Bounds on the width of the lowest band of a planar rotor in the potential 3 cos 2φ − 15 cos 3φ + cos 4φ

A planar rotor has H = (n − g)² + V in units of its rotational constant, with V = 3 cos 2φ − 15 cos 3φ + cos 4φ and n = −i d/dφ on functions of period 2π. A flux of g quanta threads its ring. V has local minima of −17.0 at φ ≈ ±2.08; a local minimum of −11.0 at φ = 0; local maxima of 13.0 at φ ≈ ±1.03; a local maximum of 19.0 at φ = π. Bound the width of the lowest band, Δ, which is the ground energy at g = ½ minus that at g = 0.

Bounds, including derived ones, are rounded outwards (lower ones down, upper ones up). The relative width of Δ's interval comes from the printed numbers.

Gauging g away makes ψ periodic at g = 0 and antiperiodic at g = ½. Let E₀ be the lowest periodic level, and E₊ and E₋ the lowest even and odd antiperiodic ones, so that Δ = min(E₊, E₋) − E₀. In z = cos φ, V = 8z⁴ − 60z³ − 2z² + 45z − 2. Each of these states has the sign of a known function G, so μₜ = ∫zᵗ Gψ dφ are moments of a positive measure (Handy and Bessis). Write (H − E)Gh = GR, with primes for d/dz. Then ∫GRψ = 0 for h = zᵗ is their recursion, and their Hankel minors are nonnegative.
For E₀, with G = 1 and μ₀ = 1:
  R = (z² − 1)h″ + zh′ + (8z⁴ − 60z³ − 2z² + 45z − 2 − E)h
  8μₜ₊₄ − 60μₜ₊₃ − 2μₜ₊₂ + 45μₜ₊₁ + [(t² − 2) − E]μₜ − t(t − 1)μₜ₋₂ = 0
  μ₄ = 0.25 + 0.125E − 5.625μ₁ + 0.25μ₂ + 7.5μ₃
  μ₅ = (30 + 15E − 673μ₁ + 2Eμ₁ − 60μ₂ + 904μ₃)/16
  μ₆ = (230 + 113E − 5070μ₁ + 15Eμ₁ − 453μ₂ + 2Eμ₂ + 6720μ₃)/16
  μ₂μ₄ − μ₃² = 0.25μ₂ + 0.125Eμ₂ − 5.625μ₁μ₂ + 0.25μ₂² + 7.5μ₂μ₃ − μ₃² ≥ 0
For E₊, with G = cos(φ/2) and μ₀ = 1:
  R = (z² − 1)h″ + (2z − 1)h′ + (8z⁴ − 60z³ − 2z² + 45z − 1.75 − E)h
  8μₜ₊₄ − 60μₜ₊₃ − 2μₜ₊₂ + 45μₜ₊₁ + [0.25(4t² + 4t − 7) − E]μₜ − tμₜ₋₁ − t(t − 1)μₜ₋₂ = 0
  μ₄ = (7 + 4E − 180μ₁ + 8μ₂ + 240μ₃)/32
  μ₅ = (113 + 60E − 2702μ₁ + 8Eμ₁ − 240μ₂ + 3616μ₃)/64
  μ₆ = (867 + 452E − 20339μ₁ + 60Eμ₁ − 1830μ₂ + 8Eμ₂ + 26880μ₃)/64
  μ₂μ₄ − μ₃² = (7μ₂ + 4Eμ₂ − 180μ₁μ₂ + 8μ₂² + 240μ₂μ₃ − 32μ₃²)/32 ≥ 0
For E₋, with G = sin(φ/2) and μ₀ = 1:
  R = (z² − 1)h″ + (2z + 1)h′ + (8z⁴ − 60z³ − 2z² + 45z − 1.75 − E)h
  8μₜ₊₄ − 60μₜ₊₃ − 2μₜ₊₂ + 45μₜ₊₁ + [0.25(4t² + 4t − 7) − E]μₜ + tμₜ₋₁ − t(t − 1)μₜ₋₂ = 0
  μ₄ = (7 + 4E − 180μ₁ + 8μ₂ + 240μ₃)/32
  μ₅ = (97 + 60E − 2702μ₁ + 8Eμ₁ − 240μ₂ + 3616μ₃)/64
  μ₆ = (747 + 452E − 20371μ₁ + 60Eμ₁ − 1830μ₂ + 8Eμ₂ + 26880μ₃)/64
  μ₂μ₄ − μ₃² = (7μ₂ + 4Eμ₂ − 180μ₁μ₂ + 8μ₂² + 240μ₂μ₃ − 32μ₃²)/32 ≥ 0

An h with R > 0 contradicts this, and so excludes E. For G = 1 and E = −8.5,
  h = z⁸ + z⁷ − 2z⁶ − z⁵ + 1.8z⁴ − 0.17z³ − 0.4z² + 0.475z − 0.107
  h′ = 8z⁷ + 7z⁶ − 12z⁵ − 5z⁴ + 7.2z³ − 0.51z² − 0.8z + 0.475
  h″ = 56z⁶ + 42z⁵ − 60z⁴ − 20z³ + 21.6z² − 1.02z − 0.8
  R = 8z¹² − 52z¹¹ − 78z¹⁰ + 155z⁹ + 193.9z⁸ − 141.86z⁷ − 182.6z⁶ + 35.64z⁵ + 64.294z⁴ + 4.835z³ − 4.211z² − 0.2325z + 0.1045
R is positive for −1 < z < 1, with minimum 0.0038 at z ≈ −0.276. Here h changes sign at z ≈ 0.282. Kept only where h < 0, so that hR < 0, the test function is a trial state of energy below E, so E₀ < −8.5.
For G = sin(φ/2) and E = −9.3,
  h = −z⁸ − 0.6z⁷ + 2.5z⁶ + z⁵ − 1.5z⁴ + 0.64z³ + 0.43z² − 0.45z + 0.179
  h′ = −8z⁷ − 4.2z⁶ + 15z⁵ + 5z⁴ − 6z³ + 1.92z² + 0.86z − 0.45
  h″ = −56z⁶ − 25.2z⁵ + 75z⁴ + 20z³ − 18z² + 3.84z + 0.86
  R = −8z¹² + 55.2z¹¹ + 58z¹⁰ − 185.8z⁹ − 183.55z⁸ + 159.49z⁷ + 188.715z⁶ − 20.43z⁵ − 54.953z⁴ − 3.978z³ + 5.1385z² + 0.7775z + 0.04145
R is positive for −1 < z < 1, with minimum 0.0080 at z ≈ −0.552. As h > 0 too, the local energy E + R/h exceeds E, and E₋ > −9.3 (Barta).
The table has the best bounds found as more moments are used, each with an exactly checked h. Diagonalization guides the search for E.

moments up to | E₀ | E₊ | E₋ | Δ | seconds
z⁴ | [−17.1, 19.1] | [−16.8, 19.3] | [−16.8, 19.5] | ≤ 36.4 | 0.1
z⁶ | [−16.1, 13.1] | [−14.6, 12.7] | [−15.4, 12.1] | ≤ 28.2 | 0.1
z⁸ | [−12.5, 0.2] | [−11.5, 0.7] | [−11.7, 2.2] | ≤ 13.2 | 0.2
z¹⁰ | [−9.8, −7.8] | [−9.8, −7.0] | [−9.8, −7.9] | ≤ 1.9 | 0.2
z¹² | [−9.40, −8.66] | [−9.26, −8.65] | [−9.20, −8.90] | ≤ 0.5 | 0.2
z¹⁶ | [−9.0347, −9.0251] | [−9.018, −9.001] | [−9.0336, −9.0259] | ≤ 0.0088 | 0.3
z²⁰ | [−9.03007, −9.02977] | [−9.009360, −9.009276] | [−9.02991, −9.02970] | ≤ 0.00037 | 0.4
z²⁴ | [−9.0299260, −9.0299226] | [−9.00931805, −9.00931721] | [−9.0298093, −9.0298079] | [0.0001133, 0.0001181] | 0.5
z²⁸ | [−9.029924263, −9.029924251] | [−9.009317678, −9.009317670] | [−9.029808597, −9.029808595] | [0.000115654, 0.000115668] | 1

The last interval for Δ has a width of 1.2×10⁻⁴ times its midpoint. At g = ½ the ground state is odd about φ = 0 in this gauge, and the first excitation energy lies in [0.020490917, 0.020490927].

The same method gives Δ as the moment of inertia is scaled, with V and the unit of energy kept. The factors 2 and 3 were not tried, as diagonalization gives too small a Δ there.

factor | Δ
0.5 | [0.01328991, 0.01329020]
1 | [0.000115654, 0.000115668]